Stability against breakup of a biexciton with hole masses 8 and 1 and electron masses 8 and 1 in a plane

Four point charges move in a continuous plane, with H = Σ pᵢ²/2mᵢ + Σᵢ<ⱼ qᵢqⱼ/rᵢⱼ and ħ = 1. Particles 1 to 4 have charges +1, −1, +1, −1 and masses 8, 8, 1, 1. E is the bottom of the spectrum, at zero total momentum. Labels such as 12 name groups of particles. Is there a bound state, and by how much?

All bounds are rounded outwards (lower ones down, upper ones up). Percentages come from the printed numbers and, except the first trial function's, are rounded down.

By the HVZ theorem the continuum starts at the lowest breakup into two fragments. A trial energy proves binding only against lower bounds on those. A fragment with no attraction counts as 0, and a pair with attraction −g/r and ν = 1/mᵢ + 1/mⱼ has −2g²/ν. Triples are bounded below by a verified local energy (Barta) or by their pairs. Upper bounds come from Gaussians or from their own breakups. Rounded outwards:
12: g = 1, ν = 0.25, energy −8
14, 23: g = 1, ν = 1.125, energy [−1.777778, −1.777777]
34: g = 1, ν = 2, energy −1
123, 124: [−8.015360, −8.000000], not shown to be below its pair 12
134, 234: [−1.794020, −1.786028], at least 0.46% below its pair 14

The breakups, up to symmetry, are:
fragments | their charges | energy
12 + 34 | 0, 0 | −9
123 + 4 | +1, −1 | [−8.015360, −8.000000]
14 + 23 | 0, 0 | [−3.555556, −3.555554]
134 + 2 | +1, −1 | [−1.794020, −1.786028]
13 + 24 | +2, −2 | 0
The lowest is 12 + 34.

A first trial function is exp(−Σ aᵢⱼrᵢⱼ²), with a₁₂ = 25, a₁₄ = a₂₃ = 0.0084, a₃₄ = 0.39 and the rest zero. Its kinetic energy is Σaν ≈ (25 × 0.25 + 2 × 0.0084 × 1.125 + 0.39 × 2) ≈ 7.05. Each ⟨1/r⟩ is √(2π/Ω), where Ω is the pair's resistance in a network of conductances aᵢⱼ: Ω₁₂ = 0.03999, Ω₁₃ = Ω₂₄ = 60.17, Ω₁₄ = Ω₂₃ = 60.17, Ω₃₄ = 2.537. The potential energy is −12.53 + 2 × 0.3231 − 2 × 0.3231 − 1.574 ≈ −14.10. The total, about −7.05, is 22% short of −9.000000.

Sums of such Gaussians, symmetrized and with every aᵢⱼ locally optimized as a random search adds terms, under a growing cap on their widths, give in ball arithmetic the upper bounds U. Margins are relative, and rounded down.
Gaussians | U | margin below −9.000000 | seconds
1 | −7.0616 | −21.6% | 0.07
3 | −8.6725 | −3.64% | 0.3
8 | −8.9583 | −0.464% | 0.8
20 | −8.995984 | −0.0447% | 1.7
60 | −8.999744 | −0.00285% | 3.0
200 | −8.999981 | −2.12×10⁻⁴% | 10

The best U stays 1.9×10⁻⁵ above the fragments' upper bound, with ⟨r₁₃⟩ = 46 in the last trial state. So no binding is found, though these bounds don't exclude it. A separate splitting of H into triples gives E ≥ −9.138, so the binding energy is at most 0.138.